Heisenberg tetrahedron of four spins with a staggered mode

With Pauli matrices X, Y, Z, and no cut-off on the quanta, whose energy is the unit,
H = h + a†a + gV(a + a†), g = 0.4,
h = X₁ + X₂ + X₃ + X₄ + X₁X₂ + Y₁Y₂ + Z₁Z₂ + X₁X₃ + Y₁Y₃ + Z₁Z₃ + X₁X₄ + Y₁Y₄ + Z₁Z₄ + X₂X₃ + Y₂Y₃ + Z₂Z₃ + X₂X₄ + Y₂Y₄ + Z₂Z₄ + X₃X₄ + Y₃Y₄ + Z₃Z₄,
V = Z₁ − Z₂ − Z₃ − Z₄.
Enclose the lowest energy E.

Bounds, which may include a small safety margin, are rounded outwards (lower ones down, upper ones up). Gaps come from the printed numbers.

h has the lowest level −6.000. With |A|² = A†A, dropping |a + gV|² leaves h − 0.16V² ≥ −6.640, where
V² = 4 − 2(Z₁Z₂ + Z₁Z₃ + Z₁Z₄ − Z₂Z₃ − Z₂Z₄ − Z₃Z₄).
The bound ignores the commutators
C = [h, V] = −2i(Y₁ − Y₂ − Y₃ − Y₄) + 4i(X₁Y₂ − Y₁X₂ + X₁Y₃ − Y₁X₃ + X₁Y₄ − Y₁X₄),
D = [V, C] = −4(X₁ + X₂ + X₃ + X₄) − 16(X₁X₂ + Y₁Y₂ + X₁X₃ + Y₁Y₃ + X₁X₄ + Y₁Y₄),
C†C = 112 + 48X₁ + 16(X₂ + X₃ + X₄) − 8(Y₁Y₂ + Y₁Y₃ + Y₁Y₄) − 32(Z₁Z₂ + Z₁Z₃ + Z₁Z₄ − X₂X₃ − X₂X₄ − X₃X₄) + 40(Y₂Y₃ + Y₂Y₄ + Y₃Y₄) + 32(X₁Y₂Y₃ + X₁Y₂Y₄ + X₁Y₃Y₄) − 16(Y₁X₂Y₃ + Y₁Y₂X₃ + Y₁X₂Y₄ + Y₁Y₂X₄ + Y₁X₃Y₄ + Y₁Y₃X₄).

Eigenstates have ⟨[H, Va]⟩ = ⟨(C − V)a − gV²⟩ = 0. Adding cg times this and its adjoint turns the square into |a + g(1 − c)V − gcC|², and leaves h − g²[(1 + c²)V² − c(1 − c)D + c²C†C]. Its lowest level, a lower bound on E for any c, is at least −6.431 at c = 0.05, −6.314 at 0.1, −6.290 at 0.15, −6.359 at 0.2 and −6.521 at 0.25 (near the best of eleven values tried, 10 ms in all). For c = 0.15 the operator is
h − 0.1636V² + 0.0204D − 0.0036C†C = −1.0576 + 0.7456X₁ + 0.8608(X₂ + X₃ + X₄) + 0.6736(X₁X₂ + X₁X₃ + X₁X₄) + 0.7024(Y₁Y₂ + Y₁Y₃ + Y₁Y₄) + 1.4424(Z₁Z₂ + Z₁Z₃ + Z₁Z₄) + 0.8848(X₂X₃ + X₂X₄ + X₃X₄) + 0.856(Y₂Y₃ + Y₂Y₄ + Y₃Y₄) + 0.6728(Z₂Z₃ + Z₂Z₄ + Z₃Z₄) − 0.1152(X₁Y₂Y₃ + X₁Y₂Y₄ + X₁Y₃Y₄) + 0.0576(Y₁X₂Y₃ + Y₁Y₂X₃ + Y₁X₂Y₄ + Y₁Y₂X₄ + Y₁X₃Y₄ + Y₁Y₃X₄).

The adiabatic bound works with the coordinate q = (a + a†)/2 instead. The zero-point energy of an oscillator of frequency κ gives a†a ≥ (1 − κ²)q² − (1 − κ)/2, and what is left can be minimized at each q. The lowest level of h + 0.8qV is concave in q, so it lies above its chords, and its slope is at most 3.2 in size. At q = 0, ±0.25, …, ±2 it is at least −6.001, −6.053, −6.198, −6.411, −6.672, −6.963, −7.276, −7.604, −7.956. With κ = 0.6 the worst piece is −5.772 − 0.852q + 0.64q² − 0.2, at q ≈ 0.666, so E ≥ −6.256. A finer and wider grid gives −6.251 at κ = 0.55, and a coherent state at q = 0 gives E ≤ −5.999.

Ritz gives −6.146 with 1 quantum, −6.1682 with 2 and −6.172582 with 4. From below, E ≥ x if every 16×16 pivot Fₙ = h + n − x − (n + 1)g²VFₙ₊₁⁻¹V is positive, where a completed square shows Fₙ ≥ n/2 for large n. With that and Ritz at 22 quanta, E is in [−6.1726388, −6.1726387] (40 ms). Relative to the shift from h's level (≈ 0.173) the gaps are 270% (square), 68% (commutator) and 45% (adiabatic).

uncertified means | h | V² | D | C†C
lowest level at c = 0 | −6.00 | 4.00 | 32.00 | 80.00
at c = 0.15 | −6.00 | 4.00 | 32.00 | 80.00
Ritz state, with ⟨a†a⟩ ≈ 0.086 | −5.86 | 3.97 | 29.23 | 77.78

As g varies, with the lower bounds on the left:
g | square | commutator (c) | adiabatic (κ) | E | coherent state
0.1 | −6.040 | −6.019 (0.15) | −6.016 (0.97) | [−6.010, −6.009] | −5.999
0.2 | −6.160 | −6.073 (0.15) | −6.059 (0.9) | [−6.040, −6.039] | −5.999
0.3 | −6.360 | −6.163 (0.15) | −6.131 (0.75) | [−6.092, −6.091] | −5.999
0.4 | −6.640 | −6.290 (0.15) | −6.251 (0.55) | [−6.173, −6.172] | −5.999
0.6 | −7.764 | −7.165 (0.1) | −7.365 (0.05) | [−6.903, −6.902] | −6.875
0.8 | −11.583 | −11.095 (0.05) | −11.476 (0.05) | [−10.987, −10.986] | −10.975